Ground state of 3 logarithmic charges on the half-line x > −2 beside 2 fixed charges

3 classical unit charges move on the half-line x > −2, with the pair energy −ln|x − x′|. Each also has the energy U(x) = x − (1/2) ln|x + 2| − 5 ln|x|, from a uniform field, a charge 1/2 fixed at −2 and a charge 5 fixed at 0. Find the lowest energy E₀, and how many charges lie on each side of 0.

Bounds, including the cost of any other n, are rounded outwards (lower ones down, upper ones up). Gaps come from the printed bounds.

With the order fixed, and the number n of charges left of 0, every term is convex, so the energy lies above its tangent plane and a stationary point is that sector's minimum. Following Stieltjes, let y = Π(x − x_i). The force on x_i from the other mobile charges is y″/(2y′), and must equal U′ = 1 − (1/2)/(x + 2) − 5/x. So (x² + 2x)y″ + (−2x² + 7x + 20)y′ vanishes at all 3 zeros of y, and is a multiple of y. The leading power fixes the factor as −6x + λ, with λ still free.

Moving −6xy to the left leaves a tridiagonal eigenvalue problem for λ:
1 ↦ 6x
x ↦ 4x² + 7x + 20
x² ↦ 2x³ + 16x² + 44x
x³ ↦ 27x³ + 72x²
The leading minors of λ minus this matrix, by the three-term recursion, are
λ
λ² − 7λ − 120
λ³ − 23λ² − 184λ + 1920
λ⁴ − 50λ³ + 293λ² + 7896λ − 34560

The last has 4 real roots. Each gives a y with a different n, as isolating its zeros in interval arithmetic shows, so every sector is covered. Σx and E use the unrounded zeros.
λ | Σx | zeros | n | E, at least
−11.211 | 19.106 | 3.437, 6.03, 9.639 | 0 | −14.5564
4.153 | 11.424 | −1.872, 4.786, 8.51 | 1 | −16.902147
20.067 | 3.467 | −1.926, −1.594, 6.987 | 2 | −14.4416
36.992 | −4.996 | −1.948, −1.727, −1.32 | 3 | −7.2552
Each sector attains its E, so −16.902147 ≤ E₀ ≤ −16.902146, with n = 1. Any other n costs at least 2.3 more. For n = 1, y ≈ x³ − 11.42x² + 15.83x + 76.26.

Cluster bounds, for comparison. Averaging over all subsets of m charges, E is 6/(m(m − 1)) times the mean energy of a subset in the weaker field tU, with t = (m − 1)/2. The same equation gives a subset's minimum. The last column is the gap per pair, relative to the unit coupling.
m | t | best positions | minimum | factor | lower bound | gap
2 | 1/2 | −1.872, 6.965 | −6.08661 | 3 | −18.260 | 45%